Density-matrix conditions for 1,3,5-trimethylenebenzene in the Hubbard model

The molecule is C₉H₉, with the SMILES [CH2]c1cc([CH2])cc([CH2])c1. Its nine carbons, numbered in that order, have one π orbital each, and the nine bonds are 1–2–3–4–5, 6–7–8, 2–9, 4–6 and 7–9. The Hamiltonian is H = −t Σ hᵢⱼ + U Σ nᵢ↑nᵢ↓, where hᵢⱼ = Σσ (c†ᵢσ cⱼσ + h.c.) hops along a bond. Here t = 1 and U = 4, so energies are in units of t.

We bound E₀, the lowest energy of this finite lattice model with nine π electrons and any spin, by minimizing ⟨H⟩ under conditions that every two-electron density matrix obeys. The dual solutions are verified in interval arithmetic.

Bounds are rounded outwards (lower ones down, upper ones up, after a tiny safety margin that can shift even round values). Gaps, gains and their percentages come from the printed numbers.

The Hückel levels are ±2.236, ±1.414 (twice) and 0 (three times), so nine free electrons leave an open shell, with three in the three orbitals at 0. The best determinant found, with Sᶻ = 3/2, gives E₀ ≤ −4.145 and a Lanczos vector of spin 3/2 over 15,876 determinants gives E₀ ≤ −4.827, a correlation energy of 0.682.

Averaged over spin rotations and the six permutations of the atoms that preserve H, the one- and two-electron density matrices have 336 distinct entries, which fix ⟨H⟩ and are tied by ⟨Σnᵢ⟩ = 9 and ⟨c†c(Σnᵢ − 9)⟩ = 0. Condition D asks for ⟨A†A⟩ ≥ 0 for every combination A of products cc, which gives blocks of 45 singlet and 36 triplet pairs. Alone, it lets all 36 electron pairs take the ground state of two electrons with the one-body terms divided by 8. That energy is at least −0.5066 for a singlet and −0.4563 for a triplet, so E₀ ≥ 36×(−0.5066) = −18.2376. This puts 7.44 electrons in one orbital.

Q does the same for c†c†, and G for c†c less a constant, with 81 charge and 81 spin operators. T1 and T2 ask for ⟨A†A + AA†⟩ ≥ 0 with A made of ccc or of c†cc, in which three-electron terms cancel; T2 has 729 spin-½ and 324 spin-3/2 operators. Symmetry splits the blocks further.

conditions | largest block | seconds | E₀ ≥ | gap/correlation energy
DQ | 27 | 0.3 | −6.818 | 292%
DG | 45 | 1.0 | −5.354 | 77%
DQG | 45 | 1.2 | −5.285 | 67%
DQG + T1 | 124 | 4.9 | −5.049 | 33%
DQG + T2 terms within a bond | 45 | 1.3 | −5.285 | 67%
DQG + T2 terms on any two atoms | 123 | 2.4 | −5.122 | 43%
DQG + T1 + T2 | 378 | 58 | −4.976 | 22%
DQG at Sᶻ = ½, without the spin average | 89 | 13 | −5.258 | 63%

The optima found violate the missing conditions by these lowest eigenvalues, for A with a unit vector of coefficients over distinct products of spin orbitals.

optimum | Q (singlet, triplet) | G (charge, spin) | T1 (spin ½, 3/2) | T2 (spin ½, 3/2)
D | −3.1, −3.1 | −7.3, −26 | −3.4, −3.4 | −26, −26
DQ | imposed | −0.41, −0.39 | −0.16, −0.087 | −0.51, −0.49
DG | −0.042, −0.012 | imposed | −0.066, −0.045 | −0.093, −0.064
DQG | imposed | imposed | −0.049, −0.039 | −0.083, −0.057
DQG + T1 | imposed | imposed | imposed | −0.016, −0.017

A most violated T2 operator at the DQG optimum has 0%, 54% and 46% of its weight on one, two and three atoms. Of the 0.309 that T1 and T2 gain together, T1 alone brings 76% and T2 within bonds 0%. Taking one block out of DQG lowers its unrounded bound by 0.327 for G's spin block, 0.148 for G's charge block, 0.066 for D's singlets and 0.066 for Q's singlets, and by under 0.001 for D's triplets or Q's triplets. Some of the uncertified optimal moments compare with the symmetry-averaged trial state's as follows.

moment | DQ | DQG | all five | trial state
⟨n₁↑n₁↓⟩ | 0.037 | 0.051 | 0.054 | 0.054
⟨n₂↑n₂↓⟩ | 0.069 | 0.116 | 0.124 | 0.126
⟨n₃↑n₃↓⟩ | 0.049 | 0.078 | 0.089 | 0.093
⟨h₁₂⟩ | 1.071 | 0.960 | 0.942 | 0.943
⟨h₂₃⟩ | 0.910 | 0.892 | 0.892 | 0.879
⟨S₁·S₂⟩ | −0.736 | −0.364 | −0.325 | −0.315
⟨S₂·S₃⟩ | −0.500 | −0.256 | −0.252 | −0.249
natural occupation 4 | 1.000 | 1.000 | 0.999 | 1.000
natural occupation 5 | 1.000 | 1.000 | 0.999 | 1.000
natural occupation 6 | 1.000 | 1.000 | 0.999 | 1.000

As U varies, the first three rungs give these lower bounds.

U | best determinant | trial spin | E₀ ≤ | DQ | DG | DQG | last gap/correlation energy
−4 | −20.759 | 1/2 | −21.916 | −144.001 | −23.363 | −23.274 | 117%
1 | −8.308 | 3/2 | −8.401 | −8.808 | −8.485 | −8.471 | 75%
2 | −6.616 | 3/2 | −6.946 | −7.964 | −7.195 | −7.160 | 65%
4 | −4.145 | 3/2 | −4.827 | −6.818 | −5.354 | −5.285 | 67%
8 | −2.203 | 3/2 | −2.769 | −5.432 | −3.391 | −3.325 | 98%
16 | −1.119 | 3/2 | −1.443 | −3.960 | −1.903 | −1.873 | 133%